Two-sided bounds on the three lowest P° levels of charges −1, −3, +4 with masses 10, 1, ∞

Particles 1, 2 and 3 have charges −1, −3, +4 and masses 10, 1, ∞, and move in continuous space. With ħ = 1,
H = p₁²/20 + p₂²/2 − 4/r₁ − 12/r₂ + 3/r₁₂,
where r₁ and r₂ are measured from particle 3.
The P° sector has L = 1 and odd parity. Its continuum starts at E∞ = −80, the 1s energy of the pair (1, 3). Enclose its lowest levels E₁ ≤ E₂ ≤ E₃, relative to the binding energies Bₖ = E∞ − Eₖ.

Bounds and the final ranges are rounded outwards (lower ends down, upper ends up). Gaps, shortfalls and percentages in the text come from the printed numbers, unless stated otherwise.

Dropping the repulsion. Removing the positive term 3/r₁₂ lowers every level and leaves the hydrogenic energies −80/n₁² − 72/n₂², of which those with both particles above 1s lie in the continuum. So E₁ ≥ −98.000 (1s2p), E₂ ≥ −92.000 (2p1s), E₃ ≥ −88.000 (1s3p) and E₄ ≥ −84.500 (1s4p). Particle 1's orbital is named first. The radial functions begin 1s ∝ exp(−40r₁), 2p ∝ r₁ exp(−20r₁), 2p ∝ r₂ exp(−6r₂), 1s ∝ exp(−12r₂), 3p ∝ r₂(1 − 2r₂) exp(−4r₂) and 4p ∝ r₂(1 − 3r₂ + 1.8r₂²) exp(−3r₂).

Bazley's projection. Part of the repulsion can be put back: summed over the lowest j of these states, Cauchy–Schwarz gives 1/r₁₂ ≥ Σ |m⟩(D⁻¹)ₘₙ⟨n| with Dₘₙ = ⟨m|r₁₂|n⟩. For 1s2p, 2p1s, 1s3p and 1s4p,
D ≈ [0.419, −0.00484, −0.147, −0.0614; −0.00484, 0.180, −0.00227, −0.00140; −0.147, −0.00227, 1.04, −0.313; −0.0614, −0.00140, −0.313, 1.92],
3D⁻¹ ≈ [7.65, 0.225, 1.22, 0.443; 0.225, 16.7, 0.0778, 0.0320; 1.22, 0.0778, 3.23, 0.565; 0.443, 0.0320, 0.565, 1.67],
whose diagonal keeps 85%, 76%, 81% and 74% of their mean repulsions 8.99, 22.0, 4.00 and 2.25. Adding such a matrix, unrounded, to the j energies and diagonalizing gives the bounds below, for some of the j tried. States left out keep their energies, and are named in brackets where they set a bound.
j | up to | E₁ ≥ | E₂ ≥ | E₃ ≥ | E₄ ≥
1 | 1s2p | −92.000 (2p1s) | −90.833 | −88.000 (1s3p) | −84.500 (1s4p)
2 | 2p1s | −90.833 | −88.000 (1s3p) | −84.500 (1s4p) | −82.880 (1s5p)
3 | 1s3p | −90.658 | −84.774 | −84.500 (1s4p) | −82.880 (1s5p)
4 | 1s4p | −90.608 | −84.744 | −82.880 (1s5p) | −82.602
5 | 1s5p | −90.586 | −84.725 | −82.651 | −82.000 (1s6p)
6 | 1s6p | −90.574 | −84.715 | −82.645 | −81.684
14 | 1s13p | −90.552 | −84.698 | −82.634 | −81.679

Temple and Lehmann. Take the bound on E₄ as ρ = −81.679. No level lies between E₃ and ρ, so (H − E₃)(H + 81.679) ≥ 0. Any ψ with ⟨H⟩ < −81.679 and variance σ² then gives E₃ ≥ ⟨H⟩ − σ²/(−81.679 − ⟨H⟩). Temple's bound uses the third Rayleigh–Ritz function, and Lehmann's the function that maximizes the right-hand side, among
ψ = [w₂P(Ω) + w₁P(Ω − 2)] exp(−40r₁ − 2.2r₂) + [w₁P(Ω − 1) + w₂P(Ω − 2)] exp(−3r₁ − 12r₂) + [w₂P(Ω − 2) + w₁P(Ω − 3)] exp(−40r₁ − 9.4r₂) + [w₂P(Ω − 2) + w₁P(Ω − 3)] exp(−46r₁ − 46r₂),
where wⱼ = xⱼ + iyⱼ, and each P(n) is any polynomial of degree n in r₁, r₂, r₁₂ (absent for n < 0). For φ = w₂ exp(−40r₁ − 2.2r₂), with θᵢ the angle at particle i,
Hφ/φ ≈ −82.42 − 7.6/r₂ + 3/r₁₂,
[H, r₁₂]φ/φ ≈ −2.1/r₁₂ + 4 cos θ₁ + 2.2 cos θ₂ + w₁/(w₂r₁₂),
so a factor 1 + 2.73r₁₂ cancels φ's pole at r₁₂ = 0. The table gives the Ritz upper bound, that function's variance, the two lower bounds, and the gap from Lehmann to Ritz.
Ω | terms | Ritz | σ² | Temple | Lehmann | gap/B₃ | seconds
1 | 5 | −73.0 | 2.66 | – | – | – | 0.01
2 | 18 | −82.529 | 0.231 | −82.81 | −82.72 | 0.075 | 0.04
3 | 48 | −82.533 | 0.0852 | −82.633 | −82.578 | 0.018 | 0.1
4 | 103 | −82.5336 | 0.0173 | −82.554 | −82.5395 | 0.0023 | 0.4
5 | 191 | −82.5337 | 0.00370 | −82.5381 | −82.5350 | 5.1e-4 | 2
Up to Ω = 1 the Ritz value exceeds −81.679, so no lower bound is given. Interval arithmetic certifies −82.5350 ≤ E₃ ≤ −82.5337, and the upper bound gives the scale B₃ ≈ 2.534.

A certificate of 10 terms:
ψ = (1 − 2.25r₂ + 1.01r₂²) w₂ exp(−40r₁ − 2.2r₂) + (0.0179 − 0.0967r₂ + 0.0824r₁₂) w₁ exp(−40r₁ − 2.2r₂) + (−1.37r₂ + 1.39r₁₂) w₂ exp(−40r₁ − 9.4r₂) + (−0.16) w₁ exp(−40r₁ − 9.4r₂) + (−0.0213) w₁ exp(−46r₁ − 46r₂)
has ⟨H⟩ ≈ −82.5307 and σ² ≈ 0.0466. Subtracting 0.0466/0.8517 gives E₃ ≥ −82.586, which is 0.021 B₃ short of the upper bound. Refitting without each term in turn, with unrounded coefficients, multiplies the shortfall by 29, 33, 38, 1.1, 1.0, 1.0, 1.9, 3.0, 1.3, 1.0.

Where the slack in E₃ is. By quadrature, each range of the larger distance holds these shares of the Ritz function's probability and variance:
max(r₁, r₂) | probability at Ω = 4 | σ² at Ω = 2 | σ² at Ω = 4
below 0.01 | < 0.1% | 0.1% | 0.5%
0.01 to 0.2 | 0.5% | 84.6% | 73.2%
0.2 to 3 | 68.5% | 14.9% | 26.0%
3 to 6 | 31.0% | 0.4% | 0.3%
above 6 | < 0.1% | < 0.1% | < 0.1%

Level 2. The lower bound on E₃, rounded down, now serves as ρ = −82.54, with
ψ = [w₂P(Ω) + w₁P(Ω − 2)] exp(−40r₁ − 3.9r₂) + [w₁P(Ω − 1) + w₂P(Ω − 2)] exp(−5.2r₁ − 12r₂) + [w₂P(Ω − 2) + w₁P(Ω − 3)] exp(−40r₁ − 12r₂) + [w₂P(Ω − 2) + w₁P(Ω − 3)] exp(−46r₁ − 46r₂). Its first term has Hφ/φ ≈ −87.605 − 4.2/r₂ + 3/r₁₂.
Ω | terms | Ritz | σ² | Temple | Lehmann | gap/B₂ | seconds
1 | 5 | −83.69 | 11.6 | −94 | −90.3 | 1.5 | 0.02
2 | 18 | −84.45 | 2.961 | −86.1 | −84.76 | 0.069 | 0.06
3 | 48 | −84.503 | 0.326 | −84.67 | −84.531 | 0.0062 | 0.2
4 | 103 | −84.5052 | 0.0225 | −84.517 | −84.5079 | 6.0e-4 | 0.5
5 | 191 | −84.5053185 | 0.001615 | −84.50615 | −84.50563 | 6.9e-5 | 2
At Ω = 2, by the unrounded values, Lehmann gives up about 0.021 in ⟨H⟩ to cut σ² from 2.961 to 0.600. So −84.50563 ≤ E₂ ≤ −84.5053185, and the upper bound gives the scale B₂ ≈ 4.505.

A certificate of 9 terms:
ψ = (1 − 0.99r₂ − 0.77r₁r₂ + 0.77r₁r₁₂ − 1.2r₂³) w₂ exp(−40r₁ − 3.9r₂) + (−0.097 − 1.8r₂ + 1.6r₁₂) w₂ exp(−40r₁ − 12r₂) + (−0.18) w₁ exp(−40r₁ − 12r₂)
has ⟨H⟩ ≈ −84.4992 and σ² ≈ 0.1192. Subtracting 0.1192/1.9592 gives E₂ ≥ −84.561, which is 0.012 B₂ short of the upper bound. Refitted without each term in turn, the shortfall grows by factors of 11, 3.5, 1.1, 1.1, 31, 1.2, 1.7, 3.3, 1.4.

What mattered for E₂. With the space at Ω = 4 restricted in one way at a time, the unrounded bounds lie this far from the unrounded Ritz value at Ω = 5, in units of B₂:
restriction | terms | Ritz above | Lehmann below
full space | 103 | 1.8e-5 | 5.6e-4
without exp(−5.2r₁ − 12r₂) | 73 | 4.3e-5 | 7.9e-4
without exp(−40r₁ − 12r₂) | 89 | 1.7e-4 | 0.0060
without exp(−46r₁ − 46r₂) | 89 | 2.1e-5 | 6.2e-4
no r₁₂ in P | 55 | 2.3e-4 | 0.021
even powers of r₁₂ in P | 69 | 4.2e-5 | 0.0095
P linear in r₁₂ | 85 | 1.9e-5 | 9.4e-4
P quadratic in r₁₂ | 98 | 1.8e-5 | 5.6e-4
only the factor w₂ | 65 | 6.0e-4 | 0.0090
exact cusps for each factor and exponential | 57 | 1.9e-4 | 0.0080

Level 1. The lower bound on E₂, rounded down, now serves as ρ = −84.51, with
ψ = [w₂P(Ω) + w₁P(Ω − 2)] exp(−40r₁ − 7.6r₂) + [w₁P(Ω − 1) + w₂P(Ω − 2)] exp(−10r₁ − 12r₂) + [w₂P(Ω − 2) + w₁P(Ω − 3)] exp(−46r₁ − 46r₂). Its first term has Hφ/φ ≈ −108.88 + 3.2/r₂ + 3/r₁₂.
Ω | terms | Ritz | σ² | Temple | Lehmann | gap/B₁ | seconds
0 | 1 | −85.3398 | 189.6 | −314 | −314 | 23 | 0.01
1 | 5 | −89.4168 | 32.9 | −96.2 | −92.2 | 0.27 | 0.01
2 | 17 | −90.0253 | 13.4 | −92.5 | −90.31 | 0.028 | 0.05
3 | 43 | −90.1247 | 3.31 | −90.72 | −90.156 | 0.0031 | 0.1
4 | 89 | −90.1378 | 0.562 | −90.238 | −90.1411 | 3.3e-4 | 0.4
5 | 161 | −90.13923 | 0.0672 | −90.152 | −90.13956 | 3.3e-5 | 1
6 | 265 | −90.139367 | 0.00684 | −90.1406 | −90.139404 | 3.6e-6 | 4
At Ω = 2, by the unrounded values, Lehmann gives up about 0.11 in ⟨H⟩ to cut σ² from 13.4 to 2.06. So −90.139404 ≤ E₁ ≤ −90.139367, and the upper bound gives the scale B₁ ≈ 10.14.

A certificate of 8 terms:
ψ = (1 + 2.2r₂ + 1.5r₁₂ + 5.8r₂r₁₂ − 3.9r₁₂² + 11r₂³) w₂ exp(−40r₁ − 7.6r₂) + (−0.044 + 0.15r₁) w₁ exp(−10r₁ − 12r₂)
has ⟨H⟩ ≈ −90.0865 and σ² ≈ 0.698. Subtracting 0.698/5.5765 gives E₁ ≥ −90.212, which is 0.0072 B₁ short of the upper bound. Refitted without each term in turn, the shortfall grows by factors of 39, 3.8, 2.9, 1.3, 1.5, 3.4, 1.3, 1.2.

Uncertified moments of three trial functions for E₁, where a cusp is the mean logarithmic slope of ψ at contact:
function | Ritz, Ω = 2 | Lehmann, Ω = 2 | Ritz, Ω = 6
⟨r₁⟩ | 0.03755 | 0.03759 | 0.03753
⟨r₂⟩ | 0.5162 | 0.4807 | 0.5543
⟨r₁₂⟩ | 0.5181 | 0.4827 | 0.5562
⟨1/r₁₂⟩ | 2.348 | 2.515 | 2.249
cusp in r₁ (Kato's value: −40) | −40.03 | −40.00 | −40.00

Bazley's slack. At j = 14, with an eigenvector of about 0.975 1s2p − 0.21 1s3p − 0.053 1s4p − 0.025 1s5p + …, the bound E₁ ≥ −90.552 falls short of the best upper bound by 0.041 B₁. By the unrounded bounds, adding the single state 2s2p recovers 0.033% of the shortfall, 2p2s 0.61%, 2s3p 0.0012%, 2p3s 0.0069%, 2p3d 0.37% and 3s2p 0.0028%. These gains needn't add, and these states together recover 1.1%.

What follows. Far out, particle 2 feels −9/r, so B = 40.5/ν² defines an effective quantum number ν. The last 3 columns show how far each lower bound falls short of the best upper one, divided by that level's scale.
k | Bₖ | ν | no repulsion | Bazley | Lehmann
1 | 10.139367 to 10.139404 | 1.9985 to 1.9986 | 0.78 | 0.041 | 3.6e-6
2 | 4.5053185 to 4.5056300 | 2.9981 to 2.9983 | 1.7 | 0.043 | 6.9e-5
3 | 2.5337 to 2.5350 | 3.997 to 3.999 | 2.2 | 0.040 | 5.1e-4